Free energy of a mixed-spin Heisenberg cluster on an open chain of 8

Quantum spins a, c, e, g of size 1 and b, d, f, h of size 1/2 have H = ΣJ S·S′ = a·b + c·d + e·f + g·h + 2 (b·c + d·e + f·g). With ħ and Boltzmann's constant 1, bound F = −T ln Z at T = 2.

Bounds are rounded outwards (lower ones down, upper ones up), and the gaps between them come from the printed numbers.

There are 3⁴ × 2⁴ = 1296 states. With X = S(S + 1) = 2 and 3/4, the means mₙ of Hⁿ over them are m₁ = 0, m₂ = ΣJ²XX′/3 = (4×(3/4)×2 + 3×4×(3/4)×2)/3 = 8 and, with no triangles, m₃ = −ΣJ³XX′/6 = −(4×(3/4)×2 + 3×8×(3/4)×2)/6 = −7. Exact integer traces give the next ones as 323/2, −425, 19675/4, −1074647/48.

Adding angular momenta, a·b ≥ −1, 2 b·c ≥ −2, c·d ≥ −1, 2 d·e ≥ −2, e·f ≥ −1, 2 f·g ≥ −2 and g·h ≥ −1, so H ≥ −10. Parallel spins give the ceiling 5.

Z/1296 is the mean over the spectrum of φ(x) = exp(−(1/2)x), whose derivatives alternate in sign. A Gauss, Radau or Lobatto rule replaces the spectrum by a few weighted nodes with the same first K moments. It fixes none, one or both of those two ends as nodes, and the others are the roots of an orthogonal polynomial. By Hermite's remainder it overestimates Z if it has a node at −10, and otherwise underestimates it.
K = 2: Radau gives (2/27) φ(−10) + (25/27) φ(4/5) ≈ 10.994 + 0.621, so F ≥ −19.239.
   Radau gives (25/33) φ(−8/5) + (8/33) φ(5) ≈ 1.686 + 0.020, so F ≤ −15.402.
K = 3: Lobatto gives (19/645) φ(−10) + 0.7878 φ(−11/14) + (74/405) φ(5) ≈ 4.372 + 1.167 + 0.015, so F ≥ −17.764.
   Gauss, from the roots of 8x² + 7x − 64, gives 0.42357 φ((−7 − 3√233)/16) + 0.5764 φ((−7 + 3√233)/16) ≈ 2.2050 + 0.1715, so F ≤ −16.065.
K = 4: Radau, from the roots of 666x² − 331x − 4597, gives 0.011192 φ(−10) + 0.5198 φ(−2.390) + 0.46905 φ(2.887) ≈ 1.661 + 1.717 + 0.111, so F ≥ −16.834.
   Radau, from the roots of 342x² + 1213x − 1274, gives 0.24851 φ(−4.3945) + 0.6419 φ(0.8477) + 0.1096 φ(5) ≈ 2.237 + 0.420 + 0.009, so F ≤ −16.295.
K = 5: Lobatto, from the roots of 41592x² + 86958x − 202519, gives 0.0053246 φ(−10) + 0.33951 φ(−3.4871) + 0.56572 φ(1.3963) + 0.089444 φ(5) ≈ 0.7902 + 1.9412 + 0.2814 + 0.0073, so F ≥ −16.545.
   Gauss, from the roots of 2924x³ + 7286x² − 52653x − 37820, gives 0.13257 φ(−5.3882) + 0.56148 φ(−0.6726) + 0.30595 φ(3.569) ≈ 1.9610 + 0.7859 + 0.0514, so F ≤ −16.392.
K = 6: Radau, from the roots of x³ + 0.86513x² − 17.199x − 1.7065, gives 0.0024023 φ(−10) + 0.1961 φ(−4.557) + 0.5452 φ(−0.09879) + 0.2563 φ(3.791) ≈ 0.357 + 1.914 + 0.573 + 0.039, so F ≥ −16.452.
   Radau, from the roots of x³ + 5.383x² − 7.754x − 23.70, gives 0.081458 φ(−6.017) + 0.45147 φ(−1.693) + 0.40437 φ(2.327) + 0.062702 φ(5) ≈ 1.650 + 1.053 + 0.126 + 0.005, so F ≤ −16.417.

Twenty traces took 1 s. Gaps are relative to −T ln 1296 − F, which is 2.09 at the last row's midpoint, and K = 11 is skipped.
K | F ≥ | F ≤ | gap
6 | −16.452 | −16.417 | 1.7%
7 | −16.4325 | −16.4251 | 0.35%
8 | −16.4278 | −16.4265 | 0.062%
9 | −16.42696 | −16.42676 | 0.0096%
10 | −16.426836 | −16.426806 | 0.0014%
12 | −16.42681524 | −16.42681471 | 2.5×10⁻⁵%
For the lower bound at K = 6, the floor −7.86 from a certified diagonalization gives −16.436.

Lieb's coherent-state bounds put Z/1296 between those of classical spins of lengths S and S + 1. On this tree they are products of sinh(u)/u over bonds, where u is |J|/T times the two lengths. The shorter spins have u = 1/4 (×4), 1/2 (×3) and the longer ones 3/2 (×4), 3 (×3), so −24.38 ≤ F ≤ −14.66.

The susceptibility has χT = tr M²e^(−H/T)/Z, with M = ΣSᶻ. The same rules bound that trace, on the spectrum weighted by M², and it is divided by the opposite bound on Z. The mean of M² over all states is ΣX/3 = 11/3, that of M²H is (2/9)ΣJXX′ = 10/3, and higher powers of H give 91/3, 175/4, 10003/18, 19195/48. With K = 12:
T | F ≥ | F ≤ | χT ≥ | χT ≤
8 | −57.852 | −57.851 | 3.261 | 3.262
4 | −29.718 | −29.717 | 2.891 | 2.892
2 | −16.427 | −16.426 | 2.318 | 2.319
1 | −10.903 | −10.901 | 1.803 | 1.806
1/2 | −9.05 | −8.96 | 1.38 | 2.11